A lower bound on the ⁴P energy of Co²⁴⁺, starting from three moments of the distance between electrons

In Co²⁴⁺, N = 3 electrons move around a fixed nucleus of charge Z = 27. In atomic units their nonrelativistic Hamiltonian is H = Σ h_i + Σ 1/r_ij, with h = −½∇² − Z/r and the second sum over the 3 pairs. We bound E, the lowest energy with total spin S = 3/2, orbital angular momentum L = 1 and even parity, in the continuum and not just in a basis set. H conserves those and the z components of S and L, so we fix them all. States and levels of H always mean those of this sector. Working is shown rounded, but the final bounds have been verified in interval arithmetic from the exact integrals. Bounds on E are rounded outwards, and the windows between them come from the printed numbers. Some other working uses unrounded values, so its last digits may not match, and a number printed as zero may only be small.

Shells and pairs
The levels of h are −Z²/2n², which is −364.5 for the K shell (1s) and −91.125 for the L shell (2s and 2p). Call everything orthogonal to them external, or X. There h ≥ −Z²/18 = −40.50. All the spins are parallel, so the K shell holds at most one electron. The lowest occupation of the shells is KL², with a one-electron energy of −(3/4)Z² = −546.75. Its only ⁴P term comes from the configuration 1s 2p².

The mean of any function of r₁₂ in a pair state is a combination of the direct and exchange radial integrals F^k and G^k of its k-th Legendre component. For Z = 1 these are:
integral | r₁₂ | 1/r₁₂ | 1/r₁₂²
F⁰(1s,2s) | 1007/162 | 17/81 | 0.09007
G⁰(1s,2s) | −896/19683 | 16/729 | 512/10935
F⁰(1s,2p) | 2549/486 | 59/243 | 0.08833
G¹(1s,2p) | −896/2187 | 112/2187 | 256/3645
F⁰(2p,2p) | 1815/256 | 93/512 | 11/210
F²(2p,2p) | −165/256 | 45/512 | 2/21

They scale as 1/Z, Z and Z². Here are the pair states at Z = 27, with the mean number of pairs that the ⁴P term has in each.
pair | number | integrals | ⟨r₁₂⟩ | ⟨1/r₁₂⟩ | ⟨1/r₁₂²⟩
1s2s ³S | 0 | F⁰ − G⁰ | 0.2319 | 5.074 | 31.53
1s2p ³P° | 2 | F⁰ − (1/3)G¹ | 0.1993 | 6.095 | 47.33
2p² ³P | 1 | F⁰ − (1/5)F² | 0.2674 | 4.430 | 24.30

The upper bound
Summed over the pairs, the repulsion is 2·6.095 + 4.430 = 16.62, so the hydrogenic state has the energy −530.13. With Z − q in place of Z in its orbitals, it has −(3/4)(Z² − q²) + 0.6155(Z − q). That is least at q = 0.410, and gives E ≤ −530.25. Hydrogenic orbitals with the separate charges 26.9 for 1s and 25.9 for 2p give E ≤ −530.41.

A first lower bound
Bazley's inequality says that 1/r₁₂ ≥ Π(Π r₁₂ Π)⁻¹Π for any projector Π on pair states. For each pair we may choose Π according to where the other electrons are, since that commutes with everything that acts on the pair. Take Π to project on the KL or LL pair states, whichever makes the number of K electrons 1, and Π = 0 if neither does. The resulting Hamiltonian conserves the occupation of the shells. With one K electron, each pair within the K and L shells keeps a repulsion of 1/⟨r₁₂⟩. All other pairs keep nothing.

In KL² the repulsion kept is 2·5.017 + 3.740 = 13.77, which gives an energy of −532.98. Each other occupation that occurs in the sector has a floor under its energy.
occupation | one-electron energy ≥ | lowest term | repulsion kept | floor
KLX | −496.12 | 1s 2s ³S | 4.31 | −491.81
KX² | −445.50 | – | 0 | −445.50
L³ | −273.38 | – | 0 | −273.38
L²X | −222.75 | – | 0 | −222.75
LX² | −172.12 | – | 0 | −172.12
The only remaining occupation that symmetry doesn't rule out is X³, with a floor of −121.50.
Every floor is higher, so E ≥ −532.98.

Spending the spare energy
The other occupations have energy to spare, and we can trade it for more repulsion in the lowest one. Write V = 1/r₁₂, W = Π(Π r₁₂ Π)⁻¹Π and Q = 1 − Π. Bazley's inequality loses Δ = ΠVΠ − W. For any operator Y, expanding (1 − r₁₂Y)†V(1 − r₁₂Y) ≥ 0 gives V ≥ Y + Y† − Y†r₁₂Y. With Y = (1 − τ)W + τVΠ, that is V ≥ ΠVΠ − (1 − τ)²Δ + τ(QVΠ + ΠVQ). The last term takes the pair out of Π, and we remove it by completing a square with any κ > 0:
V ≥ ΠVΠ − (1 − τ)²Δ − τ²σ²/κ − κQ, where σ² = ΠV²Π − (ΠVΠ)².
The best τ is Δκ/(Δκ + σ²), which recovers τΔ. In return, a pair that is outside Π now attracts with strength κ. We use this only where the other electrons' shells are those of KL² less a pair in Π, with its own κ and τ for KL and LL pairs, and keep Bazley's inequality elsewhere.

For example, 1s2p ³P° has Δ = 6.095 − 1/0.1993 = 1.08 and σ² = 47.33 − 6.095² = 10.2. For small κ a class of pairs recovers about κΔ²/σ². Q can be divided as well. Let a pair with both electrons external pay κ′ in place of κ. If σ′² is the share of σ² that comes from such states, then σ²/κ becomes (σ² − σ′²)/κ + σ′²/κ′. Finding σ′² takes further exact integrals, beyond the three moments. Summed over the pairs:
pairs | Δ | σ² | σ′² | Δ²/σ²
KL | 2.15 | 20.4 | 6.39 | 0.23
LL | 0.689 | 4.68 | 2.63 | 0.10

Each other occupation pays for every pair whose removal leaves the same shells as removing a pair from KL². Its spare energy, the height of its floor above −532.98, has to cover both that payment and the gain in the bound.
occupation | spare energy | payment
KLX | 41.16 | κ_KL + κ_LL
KX² | 87.48 | κ′_LL
L³ | 259.6 | 3κ_KL
L²X | 310.2 | 2κ_KL
LX² | 360.9 | κ′_KL

The occupation with the least to spare for each payment is KLX. A unit of its spare energy buys at first 0.23 from KL pairs or 0.10 from LL pairs, if κ′ = κ. We optimize the prices in several forms, to two digits, and note which occupation has the least left over.
form | κ_KL | κ_LL | κ′_KL | κ′_LL | least left over | gain
all equal | 19 | 19 | 19 | 19 | KLX | 1.95
only KL pairs | 39 | 0 | 39 | 0 | KLX | 1.73
only LL pairs | 0 | 40 | 0 | 40 | KLX | 0.59
κ′ = κ in each class | 28 | 11 | 28 | 11 | KLX | 2.04
all free | 28 | 10 | 350 | 85 | KX² | 2.25

The proof
KL pairs: σ²/κ is 14.0/28 + 6.39/350 = 0.517, so take τ = 0.81 ≈ 2.15/(2.15 + 0.517). The loss is 0.19²·2.15 + 0.81²·0.517 = 0.417.
LL pairs: σ²/κ is 2.05/10 + 2.63/85 = 0.236, so take τ = 0.75 ≈ 0.689/(0.689 + 0.236). The loss is 0.25²·0.689 + 0.75²·0.236 = 0.176.
So KL² keeps a repulsion of 16.62 − 0.59 = 16.03, for an energy of −530.72. After paying, the lowest other floors are −445.50 − 85 = −530.50 for KX², −491.81 − 28 − 10 = −529.81 for KLX and −172.12 − 350 = −522.12 for LX².

Result
−530.73 ≤ E ≤ −530.41. The window of 0.32 is 1.9% of the hydrogenic state's repulsion, where Bazley's inequality alone left 2.57. For comparison, we try the hydrogenic states of two other terms, each at its best q. Only 1s 2s 2p ⁴P° comes out below our window. It has a repulsion of 0.5465Z, so with q = 0.364 its energy is at most −532.09. That proves that the lowest ⁴P state lies at least 1.36 above the lowest ⁴P° state.